Quantum Max Cut on a rectified triangular prism, with weights

On 9 qubits, hᵢⱼ = (1 − SWAPᵢⱼ)/2 projects on a singlet. Bound the top eigenvalue λ of Σ w hᵢⱼ over the 18 edges:
w = 3 on 1–2, 1–6, 2–3, 2–6, 3–8, 5–6, 5–9
w = 2 on 1–3, 1–5, 3–4, 4–5, 7–8, 7–9, 8–9
w = 1 on 2–7, 4–8, 4–9, 6–7

Bounds are rounded outwards (lower ones down, upper ones up). Percentages come from the printed bounds, and the share of λ that the matching achieves is rounded down.

Any state's score bounds λ from below. A maximum cut, {1,4,6,8,9} | {2,3,5,7}, misses 1–6, 2–3, 2–7, 4–8, 4–9, 8–9, and scores 28/2 as a product state. Singlets on the matching 1–6, 2–3, 5–9, 7–8 leave 1/4 on the other edges, and score 11 + 28/4 = 18.

From above, a star of d edges has Σh ≤ (d+1)/2, so the positive parts of 2⟨h⟩ − 1 form a fractional matching. Its dual, yᵢ + yⱼ ≥ w with y = 2 on {3,5}, 3/2 on {1,2,6} and 1 on {7,8,9} (0 elsewhere), gives λ ≤ (39 + 11.5)/2 = 25.25.

Squares of Hermitian operators are nonnegative, and expand by h² = h and {hᵢⱼ, hᵢₖ} = (hᵢⱼ + hᵢₖ − hⱼₖ)/2. Images are under (2 6)(3 5)(8 9).
  (7 − 2(h₁₃ + h₃₄) − 4(h₂₃ + h₃₈))² = 49 − 14(h₁₃ + h₃₄) − 24(h₂₃ + h₃₈) − 4(h₁₂ + h₁₈ + h₂₄ + h₄₈) − 2h₁₄ − 8h₂₈, weight 3, 2 images
  (3 − 2(h₁₂ + h₁₃ + h₂₃))² = 9 − 6(h₁₂ + h₁₃ + h₂₃), weight 3, 2 images
  (3 − 2(h₁₂ + h₁₆ + h₂₆))² = 9 − 6(h₁₂ + h₁₆ + h₂₆), weight 10
  (3 − 2(h₂₆ + h₂₇ + h₆₇))² = 9 − 6(h₂₆ + h₂₇ + h₆₇), weight 5
  (3 − 2(h₃₄ + h₃₈ + h₄₈))² = 9 − 6(h₃₄ + h₃₈ + h₄₈), weight 3, 2 images
  (3 − 2(h₇₈ + h₇₉ + h₈₉))² = 9 − 6(h₇₈ + h₇₉ + h₈₉), weight 10
The weighted sum is ≥ 0, with constant 2×3×49 + 2×3×9 + 10×9 + 5×9 + 2×3×9 + 10×9 = 627. Dropping non-edges, each coefficient of −h should reach 30w:
  1–2, 1–6: 3×4 + 3×6 + 10×6 = 90
  1–3, 1–5: 3×14 + 3×6 = 60
  2–3, 5–6: 3×24 + 3×6 = 90
  2–6: 10×6 + 5×6 = 90
  2–7, 6–7: 5×6 = 30
  3–4, 4–5: 3×14 + 3×6 = 60
  3–8, 5–9: 3×24 + 3×6 = 90
  4–8, 4–9: 3×4 + 3×6 = 30
  7–8, 7–9: 10×6 = 60
  8–9: 10×6 = 60
So λ ≤ 627/30 = 20.9.

Diagonalization certifies 19.40483 ≤ λ ≤ 19.40484. Measured from the lower end, the stars are 30% off and these squares 7.7%. At level k of a hierarchy, a semidefinite program finds the best sum of squares of degree-k polynomials in Paulis or swaps:
  Pauli level 1 (21 moments): λ ≤ 25.3593, 31% off
  swap level 1 (219 moments): λ ≤ 20.0535, 3.3% off
  Pauli level 2 (219 moments, 0.1 s): λ ≤ 19.7047, 1.5% off
  swap level 1 plus products of two edges (896 moments, 2 s): λ ≤ 19.40484, <0.001% off

Uncertified ⟨h⟩ at swap level 1 (in brackets, the top eigenstate), for one edge of each symmetry class: 0.48 (0.62) on 1–2, 0.38 (0.23) on 1–3, 0.58 (0.60) on 2–3, 0.53 (0.24) on 2–6, 0.47 (0.52) on 2–7, 0.48 (0.42) on 3–4, 0.71 (0.76) on 3–8, 0.27 (0.19) on 4–8, 0.53 (0.52) on 7–8, 0.43 (0.33) on 8–9. The relaxation puts 12.083 on the 36 pairs within {1…9}, where a total spin ≥ 1/2 allows (9 − 1)(9 + 3)/8 = 12. That constraint alone gives 20.0433, closing 2% of the gap.

Total spin 9/2 scores 0. For each lower total spin S, the top eigenvalue, and its bound from swap level 1 with ⟨hS²⟩ = S(S+1)⟨h⟩ imposed:
  S = 7/2, irrep [8,1], dimension 9 − 1 = 8: x/2 ≈ 7.703, where x³ − 33x² + 342x − 1093 = 0; bound 7.769
  S = 5/2, irrep [7,2], dimension 36 − 9 = 27: 14.256; bound 14.502
  S = 3/2, irrep [6,3], dimension 84 − 36 = 48: 18.115; bound 18.490
  S = 1/2, irrep [5,4], dimension 126 − 84 = 42: 19.405; bound 20.030
Only S = 1/2 has a bound reaching λ.

By the printed squares alone, the matching achieves 18/20.9 ≥ 86.1% of λ.